Moment hierarchy for a Kitaev-type model in a field on a three-coordinated cubic net, K = (−1, −1), h = 0.6

Spins 1/2 with Pauli matrices σ = (X, Y, Z) sit on an infinite three-coordinated cubic net. Its 3D cell has twelve sites (A1 to A12), and A12(1,1,1) is A12 shifted by (1,1,1) cells. Each cell's 18 bonds form two symmetry classes:
class 1, K₁ = −1: x-bonds A1–A7, A5–A12(1,1,1); y-bonds A2–A10, A6–A9; z-bonds A3–A4, A8–A11 (making dimers)
class 2, K₂ = −1: x-bonds A2–A3, A4–A6(0,1,0), A8–A9(0,0,−2), A10–A11(0,−1,0); y-bonds A1–A3(1,0,0), A4–A5, A7–A8, A11–A12(0,1,−1); z-bonds A1–A2, A5–A6, A7–A9(1,1,−1), A10–A12 (making chains)
H = Σ K σᵞᵢσᵞⱼ − h Σ (Xᵢ + Yᵢ + Zᵢ) counts each bond once, with h = 0.6. Here γ is the bond's own axis. Bound the ground-state energy per site, e.

Bounds and proved ranges are rounded outwards (lower ends down, upper ends up), and the levels in the term-by-term sum down. Gaps and percentages come from the printed numbers.

Let k₁, k₂ be the means of ⟨σᵞσᵞ⟩ over each class and m that of ⟨X + Y + Z⟩ over the sites. Then e = −0.5 k₁ − k₂ − 0.6 m. A symmetry that permutes the bonds' axes permutes X, Y and Z with them, by a rotation that includes time reversal if the permutation is odd. One bond is diagonal in Bell states, with levels 1, 1, −1, −1. X + Y + Z is ±√3. Term by term, e ≥ −(3/2) × 1 − 1.0393 = −2.5393.

Any state bounds e from above. These repeat a unit along the given cell vectors, perhaps with commuting or disjoint gates on top, so that interval arithmetic can evaluate them on the infinite lattice.
optimized unit | repeated by | e ≤
twelve unentangled spins | (1,0,0) (0,1,0) (0,0,1) | −1.5392
twelve spins with 18 commuting gates exp(−iθSᶻSᶻ), one a bond, in local axes | (1,0,0) (0,1,0) (0,0,1) | −1.6314
one 15-site and one 9-site cluster | (1,1,2) (1,0,0) (0,1,0) | −1.6035
one 15-site and one 9-site cluster joined by six 4-site gates | (1,1,2) (1,0,0) (0,1,0) | −1.6331

The matrix ⟨P†Q⟩ over any list of operators is positive semidefinite in every state. A ground state averaged over symmetries keeps its energy, so entries can be equated under translations and 24 point operations. Optimizing over the remaining entries, or moments, is a semidefinite program, whose dual certificate is verified in interval arithmetic. The list is centred on A1, with 1 included, and reach is the sum of an operator's sites' distances from the centre, in bonds. For example, with A1, A7, A3(1,0,0), A2 as sites 0 to 3, the matrix's real part includes
P \ Q | X₀ | X₁ | iY₀ | iY₀Z₃ | iZ₀Y₂
X₀ | 1 | k₁ | −⟨Z₀⟩ | −k₂ | k₂
X₁ | k₁ | 1 | 0 | 0 | 0
iY₀ | −⟨Z₀⟩ | 0 | 1 | ⟨Z₀⟩ | 0
iY₀Z₃ | −k₂ | 0 | ⟨Z₀⟩ | 1 | 0
iZ₀Y₂ | k₂ | 0 | 0 | 0 | 1

rung | operators added (how many) | moments | e ≥ | relative gap to −1.6331 | uncertified k₁, k₂, m | seconds
1 | X, Y, Z to reach 1 (12); H's own bond strings to reach 1 (3) | 38 | −1.6551 | 1.3% | 0.46, 0.46, 1.60 | <0.1
2 | X, Y, Z to reach 2 (30) | 146 | −1.6469 | 0.85% | 0.46, 0.46, 1.60 | <0.1
3 | other Pauli strings on bonds to reach 1 (24) | 321 | −1.6418 | 0.53% | 0.45, 0.45, 1.62 | 0.2
4 | products of spins two steps apart to reach 2 (81) | 1128 | −1.6390 | 0.36% | 0.44, 0.44, 1.62 | 2
5 | other Pauli strings on bonds to reach 3 (72) | 2888 | −1.6378 | 0.29% | 0.44, 0.44, 1.63 | 12
Three-spin products live on connected triples.

Starting from rung 4's −1.6390, each group of operators is either dropped or extended by one shell, and the extensions' gains were used to choose rung 5:
operators | e ≥ if dropped | next reach (how many) | moments | e ≥ if extended
X, Y, Z | −1.6415 | 3 (66) | 2599 | −1.6384
H's own bond strings | −1.6392 | 3 (9) | 1306 | −1.6387
other Pauli strings on bonds | −1.6432 | 3 (72) | 2888 | −1.6378
products of spins two steps apart | −1.6418 | not run | – | –
three-spin products | absent | 2 (81) | 1128 | −1.6384
Dropping other Pauli strings on bonds costs most, 0.0042 or 71% of that rung's gap. Of the extensions that were run, that of other Pauli strings on bonds gains most, 0.0012 or 20% of that rung's gap.

Rung 5 raises the −2.5393 found by hand to −1.6378, with a separate certificate that isn't printed. So −1.6378 ≤ e ≤ −1.6331, which is 0.0939 to 0.0986 below the unentangled state's −1.5392. Diagonalizing 12 sites with periods (1,0,0) (0,1,0) (0,0,1) gives an uncertified −1.6323, which the upper bound rules out for the infinite lattice. Minimizing and maximizing a mean under rung 4 and e ≤ −1.6331 bounds it too.
symmetry-averaged mean | rung 5, uncertified | best trial state | proved range
k₁ | 0.440 | 0.435 | 0.357 to 0.528
k₂ | 0.440 | 0.433 | 0.394 to 0.488
m | 1.629 | 1.639 | 1.561 to 1.672

At other values of h, rung 4 and a state with commuting gates, its repeating unit and angles chosen afresh for each row, give these bounds, beside the rung's uncertified means:
h | e ≥ | e ≤ | relative gap | k₁ | k₂ | m
0 | −0.8661 | −0.7204 | 20% | 0.58 | 0.58 | 0.00
0.2 | −1.0342 | −0.9893 | 4.5% | 0.52 | 0.52 | 1.27
0.4 | −1.3212 | −1.3052 | 1.2% | 0.47 | 0.47 | 1.54
0.8 | −1.9678 | −1.9635 | 0.22% | 0.43 | 0.43 | 1.66
1 | −2.3021 | −2.2994 | 0.12% | 0.41 | 0.41 | 1.68
1.4 | −2.9790 | −2.9777 | 0.044% | 0.40 | 0.40 | 1.70